H₄³⁺ as a zigzag: a lower bound from the local energy, built term by term

An electron moves around these fixed nuclei, with positions (x, y, z) in bohr:
  1: charge 1 at (2, 0.69, 0)
  2: charge 1 at (0.8, −0.4, 0)
  3: charge 1 at (−0.8, 0.4, 0)
  4: charge 1 at (−2, −0.69, 0)
E is the ground-state energy. In atomic units, without the constant repulsion between the nuclei, H = −∇²/2 + V, where V is the sum over the nuclei of −(charge)/(distance from the nucleus). Write Δ for ∇².
A variational calculation with many Gaussians gives E ≈ −2.1475 (computed). The task is to prove a lower bound without a basis set.

Terms that are alike share a coefficient, and are written as sums:
  Σ is over all the nuclei
  Σ_A is over nuclei 1 and 4
  Σ_B is over nuclei 2 and 3
  Σ_K is over the pairs (1, 2) and (4, 3), 1.6 apart
  Σ_L is over the pair (2, 3), 1.8 apart
Inside a sum, a is the electron's distance from the first nucleus and b from the second. So |∇a| = 1 and Δa = 2/a, and c = ∇a·∇b is the cosine of the angle between the directions to the two nuclei. Also r² = x² + y² + z².

The local energy of φ = exp(−S) is
  W = Hφ/φ = V + ΔS/2 − |∇S|²/2.
For any state ψ, integration by parts gives ⟨ψ|H − W|ψ⟩ = ∫|∇ψ − ψ∇φ/φ|²/2 ≥ 0, so E ≥ inf W (Barta's inequality). Here S must be finite inside the region. It may have cusps, but no kink across a surface, which would add a delta function to W. W is concave in the coefficients of S, so optimizing them is a convex problem with one constraint for each configuration, and only a few constraints are active. Adding a multiple of f to S changes W at the rate Δf/2 − ∇S·∇f. It can raise the best bound by at most its coefficient times the sum of these rates, weighted by the active constraints' Lagrange multipliers. Limits are for ε → 0⁺. Where W diverges, the constraint is that its leading coefficient is not negative, and the rates are those of that coefficient. The rates use the printed coefficients. Multipliers and optimized values are only computed. The multipliers add up to 1, apart from those where W diverges, and negligible ones are left out. “Proved” means that W ≥ the bound was verified for all configurations by interval arithmetic on boxes, with 1/r as a coordinate far away, and with each pole bounded through its coefficient. Proved bounds are rounded down, and the gaps and their percentages come from the bounds and E as printed.

Start with S = α Σ_A(a) + β Σ_B(a), a product of orbitals on all the nuclei. W's poles at the nuclei must not be negative, so α ≥ 1 and β ≥ 1. But far away all the ∇a are parallel, so |∇S|² tends to at least 16, and the best bound is only −8. S needs each cusp only near its own nucleus.

Each new term comes from a scan of simple ones, with additive constants sized from the variational calculation. Every candidate in turn is added, with all the coefficients roughly optimized, and one is picked by how close its bound comes to the computed E, with a penalty for a long formula. The other candidates shown are sampled afterwards, favouring those that gain, but leaving out any that beat it or nearly tie. Pairs of the candidates shown are tried too, though some may be skipped. A pair is kept only if it looks clearly better than those tried that include the term picked and have no tiny coefficient. The search also tries dropping a term that it added earlier, or changing any additive constant in it. These tries are reported only when they are adopted.

Round 1. About 150 candidates are tried for a term γf, including these:
  f = xy/(1 + r²)², Δf = 24r²xy/(1 + r²)⁴ − 28xy/(1 + r²)³.
  f = ln(0.5 Σ_A(exp(−a)) + Σ_B(exp(−a))).
  f = x²/(3 + r²), Δf = 2/(3 + r²) − 14x²/(3 + r²)² + 8r²x²/(3 + r²)³.
  f = Σ_B(√(3 + a²)), Δf = Σ_B(3/√(3 + a²) − a²/((3 + a²)√(3 + a²))).
With all the coefficients optimized again:
  f | best γ | bound
  xy/(1 + r²)² | no gain (meaning under about 1% of what is left to gain)
  ln(0.5 Σ_A(exp(−a)) + Σ_B(exp(−a))) | −1.3 | −2.21
  x²/(3 + r²) | no gain
  Σ_B(√(3 + a²)) | −2.3 | −2.90
Keep ln(0.5 Σ_A(exp(−a)) + Σ_B(exp(−a))), so that S = α Σ_A(a) + β Σ_B(a) + γ ln(0.5 Σ_A(exp(−a)) + Σ_B(exp(−a))).
With γ = −1.32, β = 0.04 and α = 0.19, E ≥ −2.211 is proved, which leaves a gap of 0.064 to the computed E.
At the optimum, the active constraints are:
  (1) (0, 0, 0.55), 1.1 from nuclei 2 and 3: multiplier 0.69
  (2) (2.5, 0.6, 0), 0.51 from nucleus 1: multiplier 0.31

Round 2. About 140 candidates are tried for a term δf, including these:
  f = x²/(3 + r²)², Δf = 2/(3 + r²)² − 28x²/(3 + r²)³ + 24r²x²/(3 + r²)⁴.
  f = √(1 + r²), Δf = 3/√(1 + r²) − r²/((1 + r²)√(1 + r²)).
  f = Σ_K(a/(3 + b)), Δf = Σ_K(2/(a(3 + b)) − 2a/(b(3 + b)²) − 2c/(3 + b)² + 2a/(3 + b)³).
  f = Σ_L((a − b)²), Δf = Σ_L(12 − 4a/b − 4b/a − 4c).
  f = Σ_K(1/(a + b)), Δf = Σ_K(−2/(a(a + b)²) − 2/(b(a + b)²) + 4(1 + c)/(a + b)³).
  f = xy/(3 + r²)², Δf = 24r²xy/(3 + r²)⁴ − 28xy/(3 + r²)³.
With all the coefficients optimized again:
  f | rates at (1), (2) | weighted sum | best δ | bound
  x²/(3 + r²)² | 0.092, −0.00034 | 0.063 | 0.31 | −2.199
  √(1 + r²) | 0.84, −1.2 | 0.21 | 0.16 | −2.183
  Σ_K(a/(3 + b)) | −0.037, −0.013 | −0.030 | −0.30 | −2.202
  Σ_L((a − b)²) | 2.9, −0.83 | 1.7 | 0.0078 | −2.195
  Σ_K(1/(a + b)) | 0.048, 0.40 | 0.16 | 0.10 | −2.194
  xy/(3 + r²)² | 0, 0.0057 | 0.0018 | no gain
Keep √(1 + r²), so that S = α Σ_A(a) + β Σ_B(a) + γ ln(0.5 Σ_A(exp(−a)) + Σ_B(exp(−a))) + δ√(1 + r²).
With δ = 0.16, γ = −1.37, β = −0.056 and α = 0.19, E ≥ −2.184 is proved, which leaves a gap of 0.037.
At the optimum, the active constraints are:
  (1) (−0.61, −0.2, 0.75), 0.98 from nucleus 3: multiplier 0.68
  (2) (1.11, −0.64, 0), 0.39 from nucleus 2: multiplier 0.16
  (3) (2.4, 0.1, 0), 0.71 from nucleus 1: multiplier 0.09
  (4) (1.95, −0.33, 0), 1.0 from nucleus 1: multiplier 0.07
  (5) (ε − 0.8, 0.4, 0), on nucleus 3: εW → β − 0.772γ − 1 (to three digits), multiplier 0.08

Round 3. About 130 candidates are tried for a term ηf, including these:
  f = Σ_L(ab/(1 + a + b)), Δf = Σ_L(2a/(b(1 + a + b)) + 2b/(a(1 + a + b)) + 2c/(1 + a + b) − 2a(2 + c)/(1 + a + b)² − 2b(2 + c)/(1 + a + b)² + 4ab(1 + c)/(1 + a + b)³).
  f = ln(Σ(exp(−1.2a))), for which, with m for the sum, ∇m = Σ((−1.2 exp(−1.2a))∇a), Δm = Σ((1.44 − 2.4/a) exp(−1.2a)) and Δf = Δm/m − |∇m|²/m².
  f = Σ_K(ln(3 + ab)), Δf = Σ_K(2a/(b(3 + ab)) + 2b/(a(3 + ab)) + 2c/(3 + ab) − a²/(3 + ab)² − b²/(3 + ab)² − 2abc/(3 + ab)²).
  f = Σ_K(1/(3 + ab)), Δf = Σ_K(−2a/(b(3 + ab)²) − 2b/(a(3 + ab)²) − 2c/(3 + ab)² + 2a²/(3 + ab)³ + 2b²/(3 + ab)³ + 4abc/(3 + ab)³).
  f = y²/(3 + r²)², Δf = 2/(3 + r²)² − 28y²/(3 + r²)³ + 24r²y²/(3 + r²)⁴.
  f = Σ_A(√(3 + a²)), Δf = Σ_A(3/√(3 + a²) − a²/((3 + a²)√(3 + a²))).
With all the coefficients optimized again:
  f | rates at (1), (2), (3), (4), (5) | weighted sum | best η | bound
  Σ_L(ab/(1 + a + b)) | −0.084, 0.54, −0.37, −0.20, 0.64 | 0.033 | 0.17 | −2.180
  ln(Σ(exp(−1.2a))) | 0.27, −0.76, 0.25, 0.31, −0.93 | 0.032 | no gain
  Σ_K(ln(3 + ab)) | 0.012, −0.018, −0.58, −0.47, 0.54 | −0.037 | no gain
  Σ_K(1/(3 + ab)) | 0.039, −0.035, 0.079, 0.059, −0.18 | 0.018 | no gain
  y²/(3 + r²)² | 0.049, −0.024, 0.015, 0.013, 0 | 0.032 | 0.10 | −2.182
  Σ_A(√(3 + a²)) | 0.28, −0.19, −0.65, −0.32, 0 | 0.079 | 0.20 | −2.172
Keep Σ_A(√(3 + a²)), so that S = α Σ_A(a) + β Σ_B(a) + γ ln(0.5 Σ_A(exp(−a)) + Σ_B(exp(−a))) + δ√(1 + r²) + η Σ_A(√(3 + a²)).
With η = 0.2, δ = 0.14, γ = −1.411, β = −0.088 and α = 0.08, E ≥ −2.174 is proved, which leaves a gap of 0.027.
At the optimum, the active constraints are:
  (1) (0, 0, 0.97), 1.3 from nuclei 2 and 3: multiplier 0.84
  (2) (1.87, −0.37, 0), 1.1 from nuclei 1 and 2: multiplier 0.14
  (3) (−2.13, −0.64, 0), 0.14 from nucleus 4: multiplier 0.02
  (4) (ε − 0.8, 0.4, 0), on nucleus 3: εW → β − 0.772γ − 1 (to three digits), multiplier 0.31

Round 4. About 130 candidates are tried for a term ζf, including these:
  f = Σ_L(ln(a² + b²)), Δf = Σ_L(12/(a² + b²) − 4a²/(a² + b²)² − 4b²/(a² + b²)² − 8abc/(a² + b²)²).
  f = z²/(1 + r²), Δf = 2/(1 + r²) − 14z²/(1 + r²)² + 8r²z²/(1 + r²)³.
  f = ln(2 Σ_A(exp(−0.8a)) + Σ_B(exp(−0.8a))).
  f = Σ_L((a − b)⁴), Δf = Σ_L(8(a − b)³/a − 8(a − b)³/b + 24(1 − c)(a − b)²).
With all the coefficients optimized again:
  f | rates at (1), (2), (3), (4) | weighted sum | best ζ | bound
  Σ_L(ln(a² + b²)) | −0.16, −0.74, −0.93, 0 | −0.26 | −0.0055 | −2.1708
  z²/(1 + r²) | −1.3, 0.22, 0.17, 0 | −1.1 | −0.0022 | −2.1700
  ln(2 Σ_A(exp(−0.8a)) + Σ_B(exp(−0.8a))) | 0.26, 0.081, −3.5, −0.40 | 0.036 | 0.030 | −2.1718
  Σ_L((a − b)⁴) | 0, −13, −1.7, −23 | −9.0 | −0.00086 | −2.1663
Keep Σ_L((a − b)⁴), so that S = α Σ_A(a) + β Σ_B(a) + γ ln(0.5 Σ_A(exp(−a)) + Σ_B(exp(−a))) + δ√(1 + r²) + η Σ_A(√(3 + a²)) + ζ Σ_L((a − b)⁴).
With ζ = −0.0009, η = 0.2, δ = 0.17, γ = −1.405, β = −0.104 and α = 0.087, E ≥ −2.167 is proved, which leaves a gap of 0.020.
At the optimum, the active constraints are:
  (1) (−0.53, −0.02, 1.13), 1.2 from nucleus 3: multiplier 0.76
  (2) (−0.6, −0.1, 0), 0.54 from nucleus 3: multiplier 0.17
  (3) (−2.22, −0.59, 0), 0.24 from nucleus 4: multiplier 0.06
  (4) (0.76, −0.4, 0), 0.040 from nucleus 2: multiplier 0.01
  (5) (ε − 0.8, 0.4, 0), on nucleus 3: εW → β − 0.772γ − 22.9ζ − 1 (to three digits), multiplier 0.025

Round 5. About 130 candidates are tried for a term κf, including these:
  f = Σ_L(1/(a² + b²)), Δf = Σ_L(−12/(a² + b²)² + 8a²/(a² + b²)³ + 8b²/(a² + b²)³ + 16abc/(a² + b²)³).
  f = Σ_B(1/(1 + a²)), Δf = Σ_B(8a²/(1 + a²)³ − 6/(1 + a²)²).
  f = y²/(3 + r²)².
  f = Σ_K((a − b)²/(a + b)²), Δf = Σ_K(4(a − b)/(a(a + b)²) − 4(a − b)/(b(a + b)²) + 4(1 − c)/(a + b)² − 4(a − b)²/(a(a + b)³) − 4(a − b)²/(b(a + b)³) + 12(1 + c)(a − b)²/(a + b)⁴).
With all the coefficients optimized again:
  f | rates at (1), (2), (3), (4), (5) | weighted sum | best κ | bound
  Σ_L(1/(a² + b²)) | 0.24, −0.60, 0.099, −0.43, 0 | 0.082 | 0.0065 | −2.1659
  Σ_B(1/(1 + a²)) | 0.54, −0.97, 0.36, −3.0, 0 | 0.24 | 0.0051 | −2.1655
  y²/(3 + r²)² | 0.048, 0.074, 0.021, 0.014, 0 | 0.050 | 0.15 | −2.1620
  Σ_K((a − b)²/(a + b)²) | 0.24, 0.059, −2.1, −50, −2.5 | −0.50 | −0.0026 | −2.1654
Keep y²/(3 + r²)², so that S = α Σ_A(a) + β Σ_B(a) + γ ln(0.5 Σ_A(exp(−a)) + Σ_B(exp(−a))) + δ√(1 + r²) + η Σ_A(√(3 + a²)) + ζ Σ_L((a − b)⁴) + κy²/(3 + r²)².
With κ = 0.15, ζ = −0.001, η = 0.2, δ = 0.18, γ = −1.41, β = −0.109 and α = 0.083, E ≥ −2.1624 is proved, which leaves a gap of 0.015.
At the optimum, the active constraints are:
  (1) (−0.66, −0.43, 0), 0.84 from nucleus 3: multiplier 0.47
  (2) (1.4, −0.6, 1), 1.2 from nucleus 2: multiplier 0.45
  (3) (−2.3, −0.5, 0), 0.36 from nucleus 4: multiplier 0.05
  (4) (0.71, −0.41, 0), 0.091 from nucleus 2: multiplier 0.03

Round 6. About 120 candidates are tried for a term νf, including these:
  f = ln(2 Σ_A(exp(−0.5a)) + Σ_B(exp(−0.5a))).
  f = Σ_B(ln(0.3 + a)), Δf = Σ_B(2/(a(0.3 + a)) − 1/(0.3 + a)²).
  f = xy/(1 + r²)².
  f = ln(1.5 Σ_A(exp(−0.5a)) + Σ_B(exp(−0.5a))).
  f = Σ_K(a/(a + b)), Δf = Σ_K(2/(a(a + b)) − 2(2 + c)/(a + b)² − 2a/(b(a + b)²) + 4a(1 + c)/(a + b)³).
With all the coefficients optimized again:
  f | rates at (1), (2), (3), (4) | weighted sum | best ν | bound
  ln(2 Σ_A(exp(−0.5a)) + Σ_B(exp(−0.5a))) | −0.181, 0.316, −0.285, −1.83 | −0.012 | no gain
  Σ_B(ln(0.3 + a)) | 0.18, −1.0, −0.82, 23 | 0.28 | 0.0053 | −2.1612
  xy/(1 + r²)² | −0.73, 0.011, 0.036, 0.65 | −0.32 | −0.017 | −2.1581
  ln(1.5 Σ_A(exp(−0.5a)) + Σ_B(exp(−0.5a))) | −0.178, 0.323, −0.228, −2.08 | −0.012 | no gain
  Σ_K(a/(a + b)) | 0.033, 0.16, 0.42, −5.0 | −0.041 | −0.015 | −2.1617
Keep xy/(1 + r²)², so that S = α Σ_A(a) + β Σ_B(a) + γ ln(0.5 Σ_A(exp(−a)) + Σ_B(exp(−a))) + δ√(1 + r²) + η Σ_A(√(3 + a²)) + ζ Σ_L((a − b)⁴) + κy²/(3 + r²)² + νxy/(1 + r²)².
With ν = −0.017, κ = 0.16, ζ = −0.0008, η = 0.21, δ = 0.16, γ = −1.414, β = −0.106 and α = 0.0784, E ≥ −2.1585 is proved, which leaves a gap of 0.011.

In all, S = 0.0784 Σ_A(a) − 0.106 Σ_B(a) − 1.414 ln(0.5 Σ_A(exp(−a)) + Σ_B(exp(−a))) + 0.16√(1 + r²) + 0.21 Σ_A(√(3 + a²)) − 0.0008 Σ_L((a − b)⁴) + 0.16y²/(3 + r²)² − 0.017xy/(1 + r²)²
gives E ≥ −2.1585. The gap is 0.51% of the binding energy, −E.